Moment hierarchy for the spin-1/2 XY model in a field on a bond-depleted body-centred cubic lattice, J = (1, 1), h = 2.5

Spins 1/2 with Pauli matrices X, Y, Z sit on an infinite body-centred cubic lattice with 1/3 of its bonds removed. Its 3D cell has three sites (A, B1, B2), and B1(−1,0,0) is B1 shifted by (−1,0,0) cells. Each cell's eight bonds form two symmetry classes:
class 1, J₁ = 1: A–B1, A–B1(−1,0,0), A–B1(0,1,0), A–B2, A–B2(1,0,0), A–B2(0,−1,0) (making sheets)
class 2, J₂ = 1: B1–B1(0,0,1), B2–B2(0,0,1) (making chains)
H = Σ J (XᵢXⱼ + YᵢYⱼ) − h Σ Zᵢ counts each bond once, with h = 2.5. Bound the ground-state energy per site, e.

Bounds and proved ranges are rounded outwards (lower ends down, upper ends up). Gaps and percentages come from the printed numbers.

Let t₁, t₂ be the means of ⟨XX + YY⟩ over each class and m(A), m(B) those of ⟨Z⟩ over each letter's sites. Then e = 2t₁ + (2/3)t₂ − (5/6)m(A) − (5/3)m(B). Averaged over spin rotations about z, a bond has ⟨XX⟩ = ⟨YY⟩ = t/2. Squares give a first bound. Products are symmetrized, so that anticommuting strings cancel, and a string outside H is bounded by ±1.
Call A site 0 and B1, B2, B1(−1,0,0), B1(0,1,0), B2(1,0,0), B2(0,−1,0) sites 1 to 6, with T₁ = X₀X₁+X₀X₂+X₀X₃+X₀X₄+X₀X₅+X₀X₆+Y₀Y₁+Y₀Y₂+Y₀Y₃+Y₀Y₄+Y₀Y₅+Y₀Y₆ and T₂ = Z₀. For V = −2 − 0.2 T₁ + T₂,
  0 ≤ V² = 4 + 0.8 T₁ − 4T₂ + 0.04 T₁² − 0.4 T₁T₂ + T₂².
On average T₁ = 6t₁, T₂ = m(A), T₁² ≤ 84, T₁T₂ = 0 and T₂² = 1, so 4.8 t₁ − 4m(A) ≥ −8.36.
Call B1 site 0 and A, A(1,0,0), A(0,−1,0), B1(0,0,1), B1(0,0,−1) sites 1 to 5, with T₁ = X₀X₁+X₀X₂+X₀X₃+Y₀Y₁+Y₀Y₂+Y₀Y₃, T₂ = X₀X₄+X₀X₅+Y₀Y₄+Y₀Y₅ and T₃ = Z₀. For V = −1.9 − 0.2 T₁ − 0.2 T₂ + T₃,
  0 ≤ V² = 3.61 + 0.76 T₁ + 0.76 T₂ − 3.8 T₃ + 0.04 T₁² + 0.08 T₁T₂ − 0.4 T₁T₃ + 0.04 T₂² − 0.4 T₂T₃ + T₃².
On average T₁ = 3t₁, T₂ = 2t₂, T₃ = m(B), T₁² ≤ 24, T₁T₂ ≤ 12, T₁T₃ = 0, T₂² ≤ 12, T₂T₃ = 0 and T₃² = 1, so 2.28 t₁ + 1.52 t₂ − 3.8 m(B) ≥ −7.01.
Multiplying by 5/24 and 25/57 and adding gives e ≥ −4.8163.

Any state bounds e from above. These repeat a unit along the given cell vectors, perhaps with commuting or disjoint gates on top, so that interval arithmetic can evaluate them on the infinite lattice.
optimized unit | repeated by | e ≤
six unentangled spins | (1,0,0) (0,1,0) (0,0,2) | −3.2556
six spins with 16 commuting gates exp(−iθSᶻSᶻ), one a bond, in local axes | (1,0,0) (0,1,0) (0,0,2) | −3.3455
one 16-site and one 8-site cluster | (1,2,0) (1,0,2) (1,0,−2) | −3.3035
one 12-site cluster joined by three 4-site gates | (1,2,0) (1,0,0) (0,0,2) | −3.3313

The matrix ⟨P†Q⟩ over any list of operators is positive semidefinite in every state. A ground state averaged over symmetries keeps its energy, so entries can be equated under translations and 12 point operations, and many vanish or coincide by spin symmetries and time reversal. Optimizing over the remaining entries, or moments, is a semidefinite program, whose dual certificate is verified in interval arithmetic. Lists are centred on A and B1, with 1 included, and reach is the sum of an operator's sites' distances from the centre, in bonds. For example, with A, B1, B2, B1(−1,0,0) as sites 0 to 3, the matrix's real part includes
P \ Q | X₀ | X₁ | X₂ | iZ₀Y₂ | iZ₀Y₃
X₀ | 1 | (1/2)t₁ | (1/2)t₁ | (1/2)t₁ | (1/2)t₁
X₁ | (1/2)t₁ | 1 | ⟨X₁X₂⟩ | 0 | 0
X₂ | (1/2)t₁ | ⟨X₁X₂⟩ | 1 | −⟨Z₀Z₂⟩ | 0
iZ₀Y₂ | (1/2)t₁ | 0 | −⟨Z₀Z₂⟩ | 1 | ⟨Y₂Y₃⟩
iZ₀Y₃ | (1/2)t₁ | 0 | 0 | ⟨Y₂Y₃⟩ | 1

rung | operators added (how many at each centre) | moments | e ≥ | relative gap to −3.3455 | uncertified t₁, t₂, m(A), m(B) | seconds
1 | X, Y, Z to reach 1 (21+18); H's own bond strings to reach 1 (12+10) | 30 | −3.9949 | 19% | −1.16, −1.20, 0.35, 0.35 | <0.1
2 | X, Y, Z to reach 2 (75+78) | 122 | −3.9949 | 19% | −1.16, −1.20, 0.35, 0.35 | <0.1
3 | other Pauli strings on bonds to reach 1 (42+35) | 220 | −3.5235 | 5.3% | −0.94, −0.92, 0.37, 0.44 | 0.1
4 | products of spins two steps apart to reach 2 (297+270) | 1235 | −3.4270 | 2.4% | −0.91, −0.88, 0.36, 0.43 | 3
5 | X, Y, Z to reach 3 (207+201); three-spin products to reach 2 (405+270) | 3964 | −3.4012 | 1.7% | −0.89, −0.86, 0.37, 0.44 | 30
Three-spin products live on connected triples.

Starting from rung 4's −3.4270, each group of operators is either dropped or extended by one shell, and the extensions' gains were used to choose rung 5:
operators | e ≥ if dropped | next reach (how many) | moments | e ≥ if extended
X, Y, Z | −3.4543 | 3 (207+201) | 2289 | −3.4138
H's own bond strings | −3.4307 | 3 (60+56) | 1806 | −3.4224
other Pauli strings on bonds | −3.4465 | 3 (210+196) | 2771 | −3.4176
products of spins two steps apart | −3.5235 | not run | – | –
three-spin products | absent | 2 (405+270) | 1333 | −3.4180
Dropping products of spins two steps apart costs most, 0.0965 or 118% of that rung's gap. Of the extensions that were run, that of X, Y, Z gains most, 0.0132 or 16% of that rung's gap. Adding other Pauli strings on bonds gained 0.4714 at first, but only 0.0195 of that is lost by dropping them now.

Rung 5 raises the −4.8163 worked out above to −3.4012, with a separate certificate that isn't printed. So −3.4012 ≤ e ≤ −3.3455, which is 0.0899 to 0.1456 below the unentangled state's −3.2556. Diagonalizing 12 sites with periods (1,1,−2) (1,0,1) (0,1,1) gives an uncertified −2.6887, which the upper bound rules out for the infinite lattice. Minimizing and maximizing a mean under rung 4 and e ≤ −3.3455 bounds it too.
symmetry-averaged mean | rung 5, uncertified | best trial state | proved range
t₁ | −0.892 | −0.857 | −1.036 to −0.711
t₂ | −0.861 | −0.834 | −1.104 to −0.591
m(A) | 0.370 | 0.387 | not run
m(B) | 0.441 | 0.452 | 0.227 to 0.631
XX on A–B1(0,0,−1) (2 steps) | 0.402 | not run | 0.275 to 0.481
XX on A–A(1,0,0) (2 steps) | 0.422 | not run | 0.286 to 0.521
XX on A–A(0,0,1) (3 steps) | −0.412 | not run | −0.609 to −0.137
XX on A–A(1,0,1) (3 steps) | −0.411 | not run | not run
XX on A–A(0,0,2) (4 steps) | 0.439 | not run | not run

At other values of h, rung 4 and a state with commuting gates, its repeating unit and angles chosen afresh for each row, give these bounds, beside the rung's uncertified means:
h | e ≥ | e ≤ | relative gap | t₁ | t₂ | m(A) | m(B) | XX on A–B1(0,0,−1)
1 | −2.9987 | −2.8984 | 3.5% | −1.06 | −1.08 | 0.14 | 0.18 | 0.47
1.5 | −3.1013 | −3.0040 | 3.2% | −1.02 | −1.03 | 0.21 | 0.26 | 0.45
2 | −3.2439 | −3.1528 | 2.9% | −0.98 | −0.96 | 0.28 | 0.35 | 0.43
3 | −3.6539 | −3.5832 | 2.0% | −0.82 | −0.78 | 0.45 | 0.52 | 0.37
3.5 | −3.9260 | −3.8673 | 1.5% | −0.71 | −0.66 | 0.54 | 0.61 | 0.33
4.5 | −4.6133 | −4.5809 | 0.71% | −0.42 | −0.37 | 0.75 | 0.80 | 0.20